Certifying the spin gap of a wheel with 7 spokes in the Hubbard model

The eight sites have one orbital each, and the 14 bonds are 1–2–…–8, 1–7, 1–8, 2–8, 3–8, 4–8, 5–8 and 6–8. The Hamiltonian is H = −t Σ hᵢⱼ + U Σ nᵢ↑nᵢ↓, where hᵢⱼ = Σσ (c†ᵢσ cⱼσ + h.c.) hops along a bond. Here t = 1 and U = 8, so energies are in units of t.

For six electrons in this finite lattice model, E(S) is the lowest energy with total spin S. Which spin lies lowest, and by how much?

Bounds are rounded outwards (lower ones down, upper ones up). Gaps and percentages come from the rounded numbers.

The one-electron levels are −3.828, −1.247 (twice), 0.445 (twice), 1.802 (twice) and 1.828, so six free electrons close a shell below a gap of 1.692.

S | multiplets | free electrons | E(S) ≤ (numerical eigenvector)
0 | 1,176 | −12.64 | −7.905
1 | 1,512 | −10.95 | −7.133
2 | 420 | −9.26 | −6.725
3 | 28 | −3.63 | −3.630

The trial states suggest Δ = E(1) − E(0) ≈ 0.772, but a positive lower bound on Δ needs a lower bound on E(1) above −7.905. We minimize ⟨H⟩ over moments for which ⟨A†B⟩ is a positive semidefinite matrix, and verify the dual solution in interval arithmetic. The sector enters as ⟨A†Z⟩ = 0 for Z = Σnᵢ − 6 and the total Sᶻ − S and S⁺, which annihilate a multiplet's top state. Operators that lead to an impossible sector are set to annihilate the state. Moments are averaged over the 14 permutations of the sites that preserve H. Rung 0 draws A and B from 1, cᵢσ, nᵢ, nᵢ↑nᵢ↓, cᵢ↑cᵢ↓ and the spins Sᵢ, and each later rung adds a family, all together with adjoints, spin-rotated images and i ↔ j.

rung | added | moments | seconds | E(0) ≥ | E(1) ≥ | Δ ≥ | Δ ≤
0 | – | 29 and 49 | 0.1 | −12.645 | −10.953 | −3.048 | 5.512
1 | nᵢ↓cᵢ↑ on the 8 sites | 38 and 67 | 0.1 | −9.046 | −8.644 | −0.739 | 1.913
2 | Sᶻᵢcⱼ↑ + S⁻ᵢcⱼ↓ on the 14 bonds | 90 and 178 | 0.4 | −8.418 | −7.918 | −0.013 | 1.285
3 | Sᶻᵢcₖ↑ + S⁻ᵢcₖ↓ on the 14 pairs i, k two bonds apart | 173 and 370 | 1.4 | −8.185 | −7.779 | 0.126 | 1.052
4 | Sᵢ×Sⱼ on the 14 bonds | 182 and 388 | 1.2 | −8.185 | −7.779 | 0.126 | 1.052
5 | nᵢcⱼ↑ on the 14 bonds | 278 and 599 | 3.4 | −8.122 | −7.680 | 0.225 | 0.989
6 | c†ᵢσ cⱼσ′ and cᵢσ cⱼσ′ on the 14 bonds | 314 and 709 | 3.7 | −8.121 | −7.676 | 0.229 | 0.988
7 | three-site density matrices, ρ ⪰ 0 on the 28 connected triples | 409 and 917 | 4.4 | −8.107 | −7.632 | 0.273 | 0.974

Rung 3 is the first to prove Δ > 0, and the last bracket is 91% as wide as the expected gap. For the other spins, rung 1 without the condition on S⁺ gives E(S) ≥ −7.268 for all S ≥ 2. So the ground state is a singlet, and these bounds put every other spin at least 0.273 higher. Here the sectors are small enough for verified Cholesky factorizations of H − E. With the numerical eigenvectors they give −7.9051 ≤ E(0) ≤ −7.9050 and −7.1331 ≤ E(1) ≤ −7.1330, so 0.7719 ≤ Δ ≤ 0.7721. The differences of each rung's two lower bounds, 0.402, 0.500, 0.406, 0.406, 0.442, 0.445 and 0.475 from rung 1 on, are only estimates. At rung 7, a rotation-invariant mixture with only ⟨S²⟩ ≥ 2 has 409 moments and gives E(1) ≥ −7.982, a loss of 0.350. Keeping Sᶻ = 1 but dropping the condition on S⁺ gives −7.652, a loss of 0.020.

Some uncertified moments at rung 7, beside the symmetry-averaged trial states', are:

moment | S = 0, optimum | S = 0, trial | S = 1, optimum | S = 1, trial
⟨Sᶻ₁⟩ | 0.000 | 0.000 | 0.149 | 0.150
⟨Sᶻ₈⟩ | 0.000 | 0.000 | −0.044 | −0.049
⟨h₁₂⟩ | 0.810 | 0.803 | 0.694 | 0.635
⟨h₁₈⟩ | 0.623 | 0.619 | 0.610 | 0.613
electrons per orbital at −1.247 | 1.611 | 1.628 | 1.357 | 1.287
electrons per orbital at 0.445 | 0.297 | 0.237 | 0.594 | 0.593
electrons per orbital at 1.802 | 0.154 | 0.196 | 0.121 | 0.192
electrons per orbital at 1.828 | 0.060 | 0.066 | 0.070 | 0.064

For other values of U the first rungs give these lower bounds on Δ.

U | E(0) ≤ | E(1) ≤ | difference | rung 1 | rung 2 | rung 3 | rung 4 | rung 5 | rung 6 | rung 7
−8 | −28.024 | −23.005 | 5.019 | 3.406 | 3.579 | 3.915 | 3.915 | 4.100 | 4.127 | 4.276
−2 | −15.292 | −13.281 | 2.011 | 1.271 | 1.349 | 1.496 | 1.496 | 1.553 | 1.617 | 1.679
1 | −11.605 | −10.060 | 1.545 | 1.131 | 1.313 | 1.346 | 1.346 | 1.368 | 1.392 | 1.425
2 | −10.733 | −9.341 | 1.392 | 0.660 | 0.996 | 1.053 | 1.053 | 1.092 | 1.109 | 1.154
4 | −9.413 | −8.300 | 1.113 | −0.031 | 0.514 | 0.608 | 0.608 | 0.673 | 0.680 | 0.721
16 | −6.706 | −6.169 | 0.537 | −1.178 | −0.378 | −0.195 | −0.195 | −0.081 | −0.077 | −0.023